Building the Kantorovich potential of four dipoles on 13 sites of a honeycomb lattice

A finite lattice model has four dipoles, at most one per site. Along two unit vectors at 60°, the sites are A (4,0), B (2,1), C (3,1), D (5,1), E (1,2), F (3,2), G (4,2), H (1,3), J (4,3), K (0,4), L (2,4), M (3,4), P (1,5):

      A
   B C   D
  E   F G
   H     J
  K   L M
     P

The dipolar pair energy 216/r³ is rounded to w = 216, 42, 27, 12, 8, 5, 5, 3, 3 at squared distances r² = 1, 3, 4, 7, 9, 12, 13, 16, 19. The mean occupations are ρ = A 0.25, B 0.3, C 0.35, D 0.25, E 0.3, F 0.5, G 0.35, H 0.35, J 0.3, K 0.2, L 0.35, M 0.3, P 0.2. A plan is a mixture of configurations (lists of occupied sites) with these means, and V is the least mean repulsion of any plan. No quantum state with these occupations has less.

The pair energies are
   B   C  D   E   F   G   H   J   K  L   M   P
A 42 216 42  12  42  27   8   8   3  5   5   3
B    216  8 216  42  12  42   5  12  8   5   5
C        27  42 216  42  27  12   8 12   8   5
D             5  42 216   5  42   3  8  12   3
E                27   8 216   5  42 12   5   8
F                   216  42  42  12 42  27  12
G                        12 216   5 27  42   8
H                             8 216 42  12  27
J                                 5 42 216  12
K                                   27   8  42
L                                      216 216
M                                           42

Given any potential u on the sites, call a configuration's repulsion minus its sum of u its net energy. If c is the lowest of the 715 net energies, averaging gives V ≥ c + Σ u_i ρ_i. Start from the Fermi–Amaldi potential, 3/4 of Σ_{j≠i} w_ij ρ_j, rounded: u = A 107, B 152, C 212, D 107, E 145, F 186, G 212, H 138, J 152, K 94, L 138, M 145, P 94. The lowest is CEGM, with c = 147 − 212 − 145 − 212 − 145 = −567, so V ≥ −567 + 607.3 = 40.3.

If every lowest configuration has at most k dipoles in a set S, but ρ(S) > k, raising u on S by δ gains δ(ρ(S) − k), until a fuller configuration ties. Each step scans many sets for an S with a large gain. It lists the configurations that are lowest, then one that ties with them soonest and its present net energy.
1. S = ABDEFHJKLMP has ρ = 3.3 but gets 2 from CEGM. BGHM has 3 there, at 125 − 152 − 212 − 138 − 145 = −522, so δ = 45. Now u = (152, 197, 212, 152, 190, 231, 212, 183, 197, 139, 183, 190, 139), c = −657, V ≥ 98.8.
2. S = ADFHL has ρ = 1.7 but gets at most 1 from BGHM, CEGM, CEJL. AEGL has 2 there, at 91 − 152 − 190 − 212 − 183 = −646, so δ = 11. Now u = (163, 197, 212, 163, 190, 242, 212, 194, 197, 139, 194, 190, 139), c = −668, V ≥ 106.5.
3. S = ABCDFGHJKLP has ρ = 3.4 but gets 3 from AEGL, BGHM, CDHM, CEJL. BFJK has 4 there, at 118 − 197 − 242 − 197 − 139 = −657, so δ = 11. Now u = (174, 208, 223, 174, 190, 253, 223, 205, 208, 150, 205, 190, 150), c = −701, V ≥ 110.9.
4. S = ACDFGKP has ρ = 2.1 but gets at most 2 from AEGL, BFJK, BFJP, BGHM, CDHM, CEJL. CGHP has 3 there, at 121 − 223 − 223 − 205 − 150 = −680, so δ = 21. Now u = (195, 208, 244, 195, 190, 274, 244, 205, 208, 171, 205, 190, 171), c = −743, V ≥ 113.
5. S = FHL has ρ = 1.2 but gets 1 from AEGL, BFJK, BFJP, CDHM, CGHP, CGKL. CGHL has 2 there, at 162 − 244 − 244 − 205 − 205 = −736, so δ = 7. Now u = (195, 208, 244, 195, 190, 281, 244, 212, 208, 171, 212, 190, 171), c = −750, V ≥ 114.4.
6. S = EFHKLMP has ρ = 2.2 but gets 2 from AEGL, BFJK, BFJP, CDHM, CGHL, CGHP, CGKL. BFKM has 3 there, at 106 − 208 − 281 − 171 − 190 = −744, so δ = 6. Now u = (195, 208, 244, 195, 196, 287, 244, 218, 208, 177, 218, 196, 177), c = −762, V ≥ 115.6.
7. S = ACF has ρ = 1.1 but gets 1 from AEGL, BFJK, BFJP, BFKM, CDHM, CGHL, CGHP, CGKL, EFJP. AFHM has 2 there, at 136 − 195 − 287 − 218 − 196 = −760, so δ = 2. Now u = (197, 208, 246, 195, 196, 289, 244, 218, 208, 177, 218, 196, 177), c = −764, V ≥ 115.8.
8. S = DFG has ρ = 1.1 but gets 1 from AEGL, AFHM, BFJK, BFJP, BFKM, CDHM, CGHL, CGHP, CGKL, EFJP. DEFL has 2 there, at 136 − 195 − 196 − 289 − 218 = −762, so δ = 2. Now u = (197, 208, 246, 197, 196, 291, 246, 218, 208, 177, 218, 196, 177), c = −766, V ≥ 116.

No set is short now, yet the lowest configurations still can't be mixed into ρ. Maximizing over all potentials at once, a linear program, gives u = (199, 210, 251, 199, 196, 296, 251, 215, 208, 174, 215, 196, 174), c = −770 and V ≥ 116.3. Its lowest configurations do yield a plan, which attains that bound:
probability | configuration | repulsion | sum of u
0.15 | AEGL | 12 + 27 + 5 + 8 + 12 + 27 = 91 | 861
0.15 | BFJK | 42 + 5 + 12 + 42 + 12 + 5 = 118 | 888
0.15 | BFJP | 42 + 5 + 5 + 42 + 12 + 12 = 118 | 888
0.15 | CDHM | 27 + 27 + 8 + 5 + 12 + 12 = 91 | 861
0.1 | AFHM | 42 + 8 + 5 + 42 + 27 + 12 = 136 | 906
0.1 | DEFL | 5 + 42 + 8 + 27 + 12 + 42 = 136 | 906
0.05 | CEGL | 42 + 42 + 12 + 8 + 12 + 27 = 143 | 913
0.05 | CGHM | 42 + 27 + 8 + 12 + 42 + 12 = 143 | 913
0.05 | CGHP | 42 + 27 + 5 + 12 + 8 + 27 = 121 | 891
0.05 | CGKL | 42 + 8 + 12 + 5 + 27 + 27 = 121 | 891
Hence V = 0.15·91 + 0.15·118 + 0.15·118 + 0.15·91 + 0.1·136 + 0.1·136 + 0.05·143 + 0.05·143 + 0.05·121 + 0.05·121 = 116.3, which is 288.52 below the mean field, Σ_{i<j} w_ij ρ_i ρ_j = 404.82. Relative to that 288.52, the gap was 26% initially, 3.4% after step 2, 1.1% after step 4, 0.24% after step 6 and 0.10% after step 8.

An error in the potential leaves the bound valid, at this price:
change | a lowest configuration | change in c | change in Σ u_i ρ_i | loss
u_F + 5 | AFHM | −5 | 2.5 | 2.5
u_F − 5 | AEGL | 0 | −2.5 | 2.5
u_H + 5 | AFHM | −5 | 1.75 | 3.25
u_H − 5 | AEGL | 0 | −1.75 | 1.75
u_E + 5 | AEGL | −5 | 1.5 | 3.5
u_E − 5 | AFHM | 0 | −1.5 | 1.5
u_A + 5 | AEGL | −5 | 1.25 | 3.75
u_A − 5 | BDFL | 0 | −1.25 | 1.25